Testing the harmonic approximation for a quadratic-plus-quartic potential in two dimensions

(a) A particle in two dimensions has H = −∇² + V with V = 4r⁴ + r²/4 (ħ²/2m = 1). E₀ is its lowest energy with angular momentum ℓ = 1. Let C be the estimate of E₀ from the harmonic approximation at the minimum of V. Prove or refute the claim E₀ ≥ C.
(b) As in (a), with ℓ = 2.
(c) As in (a), with ℓ = 3.

Bounds are rounded outwards (lower ones down, upper ones up). Gaps and percentages come from the rounded numbers as printed.

(a) Writing ψ = re^(iθ)f(r) makes f a radial function in 4 dimensions, with ∇²f = f″ + 3f′/r and weight r³.

V is least at r = 0, where V ≈ (1/4)r², a 4-dimensional oscillator. So C = 4(1/2) = 2.

For real W(r), integrating ‖f′ + Wf‖² by parts gives H = A†A + U, with A = d/dr + W and U = V + div W − W², where div W = W′ + 3W/r (it is enough to treat f that vanish near r = 0). As A†A ≥ 0, E₀ ≥ inf U, and a number lies under U if the difference can be written with no negative term. With W = ar, U = 4r⁴ + (1/4 − a²)r² + 4a, and inf U is largest near a = 2.55. For W = 5r/2,
  div W = 10 and W² = 25r²/4
  U = 4r⁴ − 6r² + 10
  U − 31/4 = 4r⁴ − 6r² + 9/4 = 4(r² − 3/4)² ≥ 0
so E₀ ≥ 31/4 = 7.75. That exceeds C, so the claim is true here.

Upper bound. The mean energy of any trial state is at least E₀. The state f = e^(−ar²/2) has ⟨rⁿ⁺²⟩/⟨rⁿ⟩ = (n + 4)/(2a), and kinetic energy 2a. So ⟨H⟩ = 2a + 24/a² + 1/(2a), which has a minimum near a = 2.91, and a = 3 gives E₀ ≤ 6 + 8/3 + 1/6 = 53/6 < 8.84.

A more flexible state does better. Take f = (1 + r²)φ with φ = e^(−2r²), so that f′/φ = −4r³ − 2r. Averaging over the normalized φ², ⟨rⁿ⁺²⟩/⟨rⁿ⟩ = (n + 4)/8, so ⟨r²⟩ = 1/2, ⟨r⁴⟩ = 3/8, ⟨r⁶⟩ = 3/8 and ⟨r⁸⟩ = 15/32. Then
  norm = ⟨r⁴ + 2r² + 1⟩ = 3/8 + 1 + 1 = 19/8
  kinetic = ⟨16r⁶ + 16r⁴ + 4r²⟩ = 6 + 6 + 2 = 14
  potential = ⟨4r⁸ + 33r⁶/4 + 9r⁴/2 + r²/4⟩ = 15/8 + 99/32 + 27/16 + 1/8 = 217/32
and E₀ ≤ (14 + 217/32)/(19/8) = 35/4 = 8.75.

So 7.75 ≤ E₀ ≤ 8.75, a gap of 11% of the height above the bottom of the well. Numerically (uncertified) E₀ ≈ 8.739. On the same scale the lower bound misses it by 11%, and the upper bounds 8.84 and 8.75 by 1.2% and 0.13%. C = 2 lies below the numerical E₀ by 77% of that scale.

(b) Writing ψ = r²e^(2iθ)f(r) makes f a radial function in 6 dimensions, with ∇²f = f″ + 5f′/r and weight r⁵.

V is least at r = 0, where V ≈ (1/4)r², a 6-dimensional oscillator. So C = 6(1/2) = 3.

For real W(r), integrating ‖f′ + Wf‖² by parts gives H = A†A + U, with A = d/dr + W and U = V + div W − W², where div W = W′ + 5W/r (it is enough to treat f that vanish near r = 0). With W = ar, U = 4r⁴ + (1/4 − a²)r² + 6a, and inf U is largest near a = 2.91. For W = 3r,
  div W = 18 and W² = 9r²
  U = 4r⁴ − 35r²/4 + 18
  U − 79/6 = 4r⁴ − 35r²/4 + 29/6 = 4(r² − 35/32)² + 37/768 ≥ 0
so E₀ ≥ 79/6 > 13.166. That exceeds C, so the claim is true here.

Upper bound. The state f = e^(−ar²/2) has ⟨rⁿ⁺²⟩/⟨rⁿ⟩ = (n + 6)/(2a), and kinetic energy 3a. So ⟨H⟩ = 3a + 48/a² + 3/(4a), which has a minimum near a = 3.20, and a = 10/3 gives E₀ ≤ 10 + 108/25 + 9/40 = 2909/200 = 14.545.

A more flexible state does better. Take f = (1 + 7r²/5)φ with φ = e^(−21r²/10), so that f′/φ = −147r³/25 − 7r/5. Averaging over the normalized φ², ⟨rⁿ⁺²⟩/⟨rⁿ⟩ = 5(n + 6)/42, so ⟨r²⟩ = 5/7, ⟨r⁴⟩ = 100/147, ⟨r⁶⟩ = 2500/3087 and ⟨r⁸⟩ = 25000/21609. Then
  norm = ⟨49r⁴/25 + 14r²/5 + 1⟩ = 4/3 + 2 + 1 = 13/3
  kinetic = ⟨21609r⁶/625 + 2058r⁴/125 + 49r²/25⟩ = 28 + 56/5 + 7/5 = 203/5
  potential = ⟨196r⁸/25 + 1169r⁶/100 + 47r⁴/10 + r²/4⟩ = 4000/441 + 4175/441 + 470/147 + 5/28 = 4295/196
and E₀ ≤ (203/5 + 4295/196)/(13/3) < 14.427.

So 13.166 ≤ E₀ ≤ 14.427, a gap of 8.7% of the height above the bottom of the well. Numerically (uncertified) E₀ ≈ 14.4118. On the same scale the lower bound misses it by 8.6%, and the upper bounds 14.545 and 14.427 by 0.92% and 0.11%. C = 3 lies below the numerical E₀ by 79% of that scale.

(c) Writing ψ = r³e^(3iθ)f(r) makes f a radial function in 8 dimensions, with ∇²f = f″ + 7f′/r and weight r⁷.

V is least at r = 0, where V ≈ (1/4)r², an 8-dimensional oscillator. So C = 8(1/2) = 4.

For real W(r), integrating ‖f′ + Wf‖² by parts gives H = A†A + U, with A = d/dr + W and U = V + div W − W², where div W = W′ + 7W/r (it is enough to treat f that vanish near r = 0). With W = ar, U = 4r⁴ + (1/4 − a²)r² + 8a, and inf U is largest near a = 3.20. For W = 3r,
  div W = 24 and W² = 9r²
  U = 4r⁴ − 35r²/4 + 24
  U − 115/6 = 4r⁴ − 35r²/4 + 29/6 = 4(r² − 35/32)² + 37/768 ≥ 0
so E₀ ≥ 115/6 > 19.16. That exceeds C, so the claim is true here.

Upper bound. The state f = e^(−ar²/2) has ⟨rⁿ⁺²⟩/⟨rⁿ⟩ = (n + 8)/(2a), and kinetic energy 4a. So ⟨H⟩ = 4a + 80/a² + 1/a, which has a minimum near a = 3.44, and a = 7/2 gives E₀ ≤ 14 + 320/49 + 2/7 = 1020/49 < 20.82.

A more flexible state does better. Take f = (1 + 3r²/2)φ with φ = e^(−9r²/4), so that f′/φ = −27r³/4 − 3r/2. Averaging over the normalized φ², ⟨rⁿ⁺²⟩/⟨rⁿ⟩ = (n + 8)/9, so ⟨r²⟩ = 8/9, ⟨r⁴⟩ = 80/81, ⟨r⁶⟩ = 320/243 and ⟨r⁸⟩ = 4480/2187. Then
  norm = ⟨9r⁴/4 + 3r² + 1⟩ = 20/9 + 8/3 + 1 = 53/9
  kinetic = ⟨729r⁶/16 + 81r⁴/4 + 9r²/4⟩ = 60 + 20 + 2 = 82
  potential = ⟨9r⁸ + 201r⁶/16 + 19r⁴/4 + r²/4⟩ = 4480/243 + 1340/81 + 380/81 + 2/9 = 9694/243
and E₀ ≤ (82 + 9694/243)/(53/9) = 29620/1431 < 20.70.

So 19.16 ≤ E₀ ≤ 20.70, a gap of 7.4% of the height above the bottom of the well. Numerically (uncertified) E₀ ≈ 20.683. On the same scale the lower bound misses it by 7.4%, and the upper bounds 20.82 and 20.70 by 0.66% and 0.082%. C = 4 lies below the numerical E₀ by 81% of that scale.